Handy–Bessis bounds for a superconducting island with Josephson energy −25 sin φ − 10 cos 2φ + 30 sin 3φ

A superconducting island has H = 4n² + V in units of its charging energy e²/2C, with V = −25 sin φ − 10 cos 2φ + 30 sin 3φ. The phase φ has period 2π, and n = −i d/dφ counts Cooper pairs, with no cut-off. V has a local minimum of −45.0 at φ ≈ 1.57; local minima of −25.2 at φ ≈ −2.76 and −0.382; local maxima of 12.5 at φ ≈ 0.505 and 2.64; a local maximum of 65.0 at φ ≈ −1.57. Bound the lowest level, E₀.

Bounds, including derived ones, are rounded outwards (lower ones down, upper ones up). Widths come from the printed numbers.

The lowest state has no node, so cₜ = ∫ψ cos tφ dφ and sₜ = ∫ψ sin tφ dφ are the moments of a positive measure. For a test function h, (H − E)h = R with
  R = −4h″ + (−25 sin φ − 10 cos 2φ + 30 sin 3φ − E)h.
At E = E₀, ∫Rψ dφ = 0. Taking h = cos tφ and sin tφ gives
  −5cₜ₊₂ + [4t² − E]cₜ − 5cₜ₋₂ + 15sₜ₊₃ − 12.5sₜ₊₁ + 12.5sₜ₋₁ − 15sₜ₋₃ = 0
  −15cₜ₊₃ + 12.5cₜ₊₁ − 12.5cₜ₋₁ + 15cₜ₋₃ − 5sₜ₊₂ + [4t² − E]sₜ − 5sₜ₋₂ = 0
With c₀ = 1, in terms of E, c₁, s₁, c₂, s₂ and c₃,
  s₃ = (E + 25s₁ + 10c₂)/30
  c₄ = (−75 − E + 29s₁ − 6Es₁ + 155c₂)/90
  s₄ = (2c₁ + 2Ec₁ − 5s₂ + 10c₃)/30
  c₅ = (13c₁ − 2Ec₁ + 101s₂ − 6Es₂ + 65c₃)/90
  s₅ = (30 + 13E − 557s₁ − 12Es₁ − 116c₂ + 36Ec₂)/540

Their Toeplitz matrix must be positive. Where that fails, some h has R > 0, which the integral above forbids at E₀. The table has the best bounds found as more moments are used, each with an exactly checked h. Diagonalization guides the search for E. The interval's width is relative to the first excitation energy, E₁ − E₀ ≈ 19.5.

moments up to | matrix size | E₀ | width | seconds
harmonic 4 | 5 | [−43.1, 14.0] | 2.9 | 0.04
harmonic 6 | 7 | [−31.2, 7.5] | 2.0 | 0.05
harmonic 8 | 9 | [−27.6, −22.3] | 0.27 | 0.07
harmonic 10 | 11 | [−25.45, −24.56] | 0.046 | 0.09
harmonic 12 | 13 | [−25.07, −24.95] | 0.0062 | 0.1
harmonic 14 | 15 | [−25.015, −25.002] | 6.7×10⁻⁴ | 0.2
harmonic 16 | 17 | [−25.00920, −25.00826] | 4.8×10⁻⁵ | 0.2
harmonic 20 | 21 | [−25.0087282, −25.0087246] | 1.8×10⁻⁷ | 0.4
harmonic 24 | 25 | [−25.0087264, −25.0087263] | 5.1×10⁻⁹ | 0.6

Let E* be the lowest level for V = −25 sin φ − 10 cos 2φ + 15 sin 3φ. With test functions h,
  R = −4h″ + (−25 sin φ − 10 cos 2φ + 15 sin 3φ − E)h
  −5cₜ₊₂ + [4t² − E]cₜ − 5cₜ₋₂ + 7.5sₜ₊₃ − 12.5sₜ₊₁ + 12.5sₜ₋₁ − 7.5sₜ₋₃ = 0
  −7.5cₜ₊₃ + 12.5cₜ₊₁ − 12.5cₜ₋₁ + 7.5cₜ₋₃ − 5sₜ₊₂ + [4t² − E]sₜ − 5sₜ₋₂ = 0
  s₃ = (E + 25s₁ + 10c₂)/15
  c₄ = (−75 − 2E + 4s₁ − 6Es₁ + 100c₂)/45
  s₄ = (2c₁ + 2Ec₁ + 10s₂ + 10c₃)/15
Moments up to harmonic 24 put E* in [−17.2793485, −17.2793484], and E* − E₀ in [7.7293778, 7.7293780].